Is there a gap in a qubit chain with the move 001 ↔ 010?

Each site of an infinite chain has the states |0⟩, |1⟩, and H = Σhᵢ, where hᵢ acts on 3 consecutive sites as P₁ + (1/2)P₂, with orthogonal projectors on
P₁: |001⟩ − 2|010⟩
P₂: the span of |011⟩, |100⟩, |101⟩
Bound Δ, the infimum of the positive spectrum over all finite defects and domain walls between zero-energy states.

All bounds are rounded outwards (lower ones down, upper ones up). The percentage width comes from the printed bounds, as does the percentage after “at least”, which is rounded down.

The moves conserve the count N(1). Up to period 3, the repeating patterns on which no term acts are 0 and 1.

Upper bounds. H maps a finite defect in such patterns only to other shapes and positions of it, and any positive level among these is at least Δ (z is the Bloch phase per step, tried at ±1). A search of hundreds of defects for low levels gave these examples:
- …111 00 111… and …111 010 111… form a closed class, which stays in place. On it 10H = [[12,−4], [−4,23]]. Here the lowest level is (35 − √185)/20 ≤ 1.070.
- …000 1 000… only hops, in steps of 1. On it 10H = 15 − 4z − 4z⁻¹. At z = 1 this is 7/10.
- …111 000… cannot move. On it H = 1/2.

On 4 sites, h₁+h₂ splits the strings on which it acts into connected classes:
0001 0010 0100: [[2,−4,0], [−4,10,−4], [0,−4,13]]/10, characteristic polynomial 50x³ − 125x² + 72x − 1, eigenvalues 0.0142, 0.869, 1.62
0011 0101 (and 1 more with this spectrum): [[7,−4], [−4,13]]/10, eigenvalues 1/2, 3/2
0110 (and 4 more with this spectrum): 1/2
1011: 1

On 5 sites, h₁+h₂+h₃ has these classes:
00001 00010 00100 01000: [[2,−4,0,0], [−4,10,−4,0], [0,−4,15,−4], [0,0,−4,13]]/10, characteristic polynomial 100x⁴ − 400x³ + 503x² − 202x + 3, eigenvalues 0.0154, 0.813, 1.23, 1.94
00011 00101 00110 01001 01010: [[7,−4,0,0,0], [−4,15,0,−4,0], [0,0,7,0,−4], [0,−4,0,15,−4], [0,0,−4,−4,21]]/10, eigenvalues 1/2, 0.585, 1.15, 1.85, …
00111 01011: [[7,−4], [−4,18]]/10, characteristic polynomial 10x² − 25x + 11, eigenvalues (25 − √185)/20, (25 + √185)/20
01100 (and 4 more with this spectrum): 1
01110 (and 5 more with this spectrum): 1/2
10001 10010 10100: [[7,−4,0], [−4,15,−4], [0,−4,18]]/10, characteristic polynomial 100x³ − 400x² + 469x − 149, eigenvalues 0.514, 1.37, 2.12
10011 10101: [[6,−2], [−2,9]]/5, eigenvalues 1, 2
11001 11010: [[7,−4], [−4,13]]/10, eigenvalues 1/2, 3/2

A short certificate, checked exactly, is M = 0.95{h₁,h₂} + 0.05{h₂,h₃} + {h₁,h₃} + ΣᵢΣ_P aᵢ(P) g(P) Pᵢ ≥ 0, where h = Σg(P) P:
projector | g | a₁, a₂, a₃ | g − Σa
P₁ | 1 | −0.2, 0.25, 0.54 | 0.41
P₂ | 1/2 | 0.01, 0.05, 0.03 | 0.41
The anticommutators have total weight 1 at each distance up to 2, as in H², and farther terms commute and have products ≥ 0. So the translates of M add up to at most H² − 0.41H, and Δ ≥ 0.41.

Lower bounds. Let εₘ be the least nonzero level of m consecutive terms with open ends. Terms more than 2 apart commute, so their products are ≥ 0, and ‖h‖ ≤ 1. Squaring the block and adding its translates, as Knabe did, then gives Δ ≥ (mεₘ − 2²)/(m − 2), which no length below makes positive. More flexibly, a semidefinite program makes Σᵢⱼhᵢhⱼ/(m − |i − j|) − γΣhᵢ/m + Y⊗1 − 1⊗Y ≥ 0 on the block, where Y acts on the excited states of m − 1 terms, within each class of strings that they connect. Over all translates Y cancels and only distant products are missing, so H² ≥ γH and Δ ≥ γ.
m | largest matrix | εₘ ≥ | in the class of | unknowns in Y | γ | seconds
3 | 5 | 0.0154 | 00001 | 18 | 0.499999 | 0.08
4 | 9 | 0.0155 | 000001 | – | not run | 0.03
5 | 14 | 0.0155 | 0000001 | – | not run | 0.05
6 | 28 | 0.0155 | 00000001 | – | not run | 0.09
7 | 48 | 0.0155 | 000000001 | – | not run | 0.1
8 | 90 | 0.0155 | 0000000001 | – | not run | 0.2
9 | 165 | 0.0155 | 00000000001 | – | not run | 0.4

What mattered at m = 3. Each version of that inequality is limited by a worst block state (uncertified), whose products at distance 0, 1, … add up to about the best γ, in units of its energy. With Y = 0 it has 0.8, 49.6, 49.6% of its energy on successive terms, whereas Y forces equal shares.
version | % of its energy in the leading parts of h | products by distance | γ
Y = 0 | P₁: 54, P₂: 46 | 0.770, −1.149, 0.107 | none
full | P₂: 100 | 0.500, ≈0, ≈0 | 0.499999

So 0.499999 ≤ Δ ≤ 1/2, a width of under 0.001% of the upper bound. The level ε₉ ≤ 0.0156, with ≈0, ≈0, ≈0, ≈0, ≈0, <1, 4, 42, 54% of its energy on successive terms, lies at least 96% below Δ: the ends put it inside the bulk gap.